Weighted Anderson clusters for a spin-(½, 1) Heisenberg strip with two sites and one square per cell

Each cell n ∈ ℤ has spins aₙ and bₙ of lengths ½ and 1 (ħ = 1), and

H = Σₙ [aₙ·bₙ + bₙ·aₙ₊₂ + aₙ·aₙ₊₁].

Bound the ground-state energy per cell, e, by sharing each coupling among its copies in a finite cluster, equally and then optimally.

Gaps and percentage ranges come from the printed, rounded bounds, and the ranges are rounded outwards (lower ends down, upper ends up).

If the translates of K add up to H, then e is at least K's lowest level. All bounds are verified and rounded outwards. On the consecutive sites b₁, a₂, b₂, a₃ (written b₁…a₃), equal shares give

K = a₂·b₂ + b₁·a₃ + a₂·a₃.

For total spin 0, with b₁ + a₂ of length ½ or 3/2, the matrix is [[7/12, √2/3], [√2/3, −25/12]]. The sectors of K begin at −(3 + 4√2)/4 ≈ −2.1642 for total spin 0 (2 multiplets), −2.063 for 1 (4), −1.031 for 2 (3) and 1.25 for 3 (1). So e ≥ −2.165.

On b₁…b₃, equal shares give

K = (1/2) (a₂·b₂ + a₃·b₃) + b₁·a₃ + a₂·a₃.

The sectors of K begin at −1.561 for total spin 0 (4 multiplets), −1.861 for 1 (9), −1.757 for 2 (8), −1.233 for 3 (4) and 1.25 for 4 (1). So e ≥ −1.861.

The lowest multiplet has ⟨a₂·b₂⟩ = −0.91 and ⟨a₃·b₃⟩ = −0.52. To first order, moving part of a positive coupling to a copy with a higher mean raises the level. Optimizing and rounding gives

K = a₃·b₃ + b₁·a₃ + a₂·a₃.

For total spin 3, with b₁ + a₂, b₁ + a₂ + b₂ and b₁ + a₂ + b₂ + a₃ of lengths (½, 3/2, 2), (3/2, 3/2, 2), (3/2, 5/2, 2) or (3/2, 5/2, 3), the matrix is [[3/4, 0, 0, 0], [0, 21/20, −3/5, 0], [0, −3/5, −83/60, √5/3], [0, 0, √5/3, 7/12]]. The sectors of K begin at −1.25 for total spin 0, −1.75 for 1, −1.75 for 2, −1.75 for 3 and 1.25 for 4. So e ≥ −1.75. These shares leave b₂ out altogether.

Matrix-product states of bond dimension χ give e ≤ −1.461 (χ = 2), −1.623 (χ = 4), −1.631 (χ = 8), −1.635 (χ = 16), −1.636 (χ = 32) and −1.637 (χ = 48). For 10 of the 14 clusters tried, picked by their results, the table has the lower bound with equal shares, that level's total spin, and the bound with optimized shares. A gap is the distance to −1.637 as a fraction of |e| ≈ 1.637.

cluster | spins | states | equal shares | total spin | gap | optimized | gap | time
b₁…a₃ | 4 | 36 | −2.165 | 0 | 32% | −2.165 | 32% | 0.01 s
b₁…b₃ | 5 | 108 | −1.861 | 1 | 14% | −1.75 | 6.9% | 0.04 s
b₁…a₄ | 6 | 216 | −1.864 | 3/2 | 14% | −1.704 | 4.1% | 0.05 s
a₁…a₄ | 7 | 432 | −1.893 | 1 | 16% | −1.701 | 3.9% | 0.2 s
a₁…b₄ | 8 | 1296 | −1.806 | 0 | 10% | −1.700 | 3.8% | 0.4 s
a₁…a₅ | 9 | 2592 | −1.821 | ½ | 11% | −1.693 | 3.4% | 0.5 s
b₁…b₅ | 9 | 3888 | −1.725 | 1 | 5.4% | −1.683 | 2.8% | 0.5 s
a₁…b₅ | 10 | 7776 | −1.760 | ½ | 7.5% | −1.682 | 2.7% | 2 s
b₁…a₆ | 10 | 7776 | −1.747 | 3/2 | 6.7% | −1.673 | 2.2% | 0.7 s
a₁…a₆ | 11 | 15552 | −1.775 | 1 | 8.4% | −1.672 | 2.1% | 8 s

So −1.672 ≤ e ≤ −1.637. The lower bound comes from the row a₁…a₆, whose shares are listed below. Optimized, b₁…a₄ already beats the −1.725 of nine spins with equal shares. On a₁…a₅ optimizing gains 0.128. With the rest kept equal, reweighting aₙ·bₙ alone recovers 29% of the unrounded gain; bₙ·aₙ₊₂ alone, 28%; aₙ·aₙ₊₁ alone, 2% (separate gains need not add up).

On a₁…a₆, the rounded shares below, listed from left to right, prove e ≥ −1.672. At the optimum, some state of the lowest level gives all copies of a term one mean. The means are uncertified.

term | copies' means at equal shares | new shares | common mean at the optimum | trial state
aₙ·bₙ | −0.91, −0.85, −0.62, −0.62, −0.67 | 0.01, 0.03, 0.39, 0.27, 0.3 | −0.708 | −0.694
bₙ·aₙ₊₂ | −0.74, −0.75, −0.75, −0.95 | 0.36, 0.27, 0.34, 0.03 | −0.710 | −0.694
aₙ·aₙ₊₁ | −0.28, −0.26, −0.23, −0.23, −0.22 | −0.01, 0.18, 0.36, 0.32, 0.15 | −0.254 | −0.249

The classical energy is −1.25, so fluctuations deepen it by 30.9 to 33.8%. Linear spin-wave theory gives −1.6157, above [−1.672, −1.637].

With coupling J on aₙ·aₙ₊₁, the cluster b₁…b₃ has these rounded best shares. The upper bounds use χ ≤ 16.

J | equal-share bound | shares of aₙ·bₙ | e ≥ | e ≤
0.25 | −1.702 | 0, 1 | −1.544 | −1.483
0.5 | −1.741 | 0, 1 | −1.600 | −1.525
1.5 | −2.035 | 0, 1 | −1.948 | −1.771
2 | −2.255 | 0, 1 | −2.187 | −1.924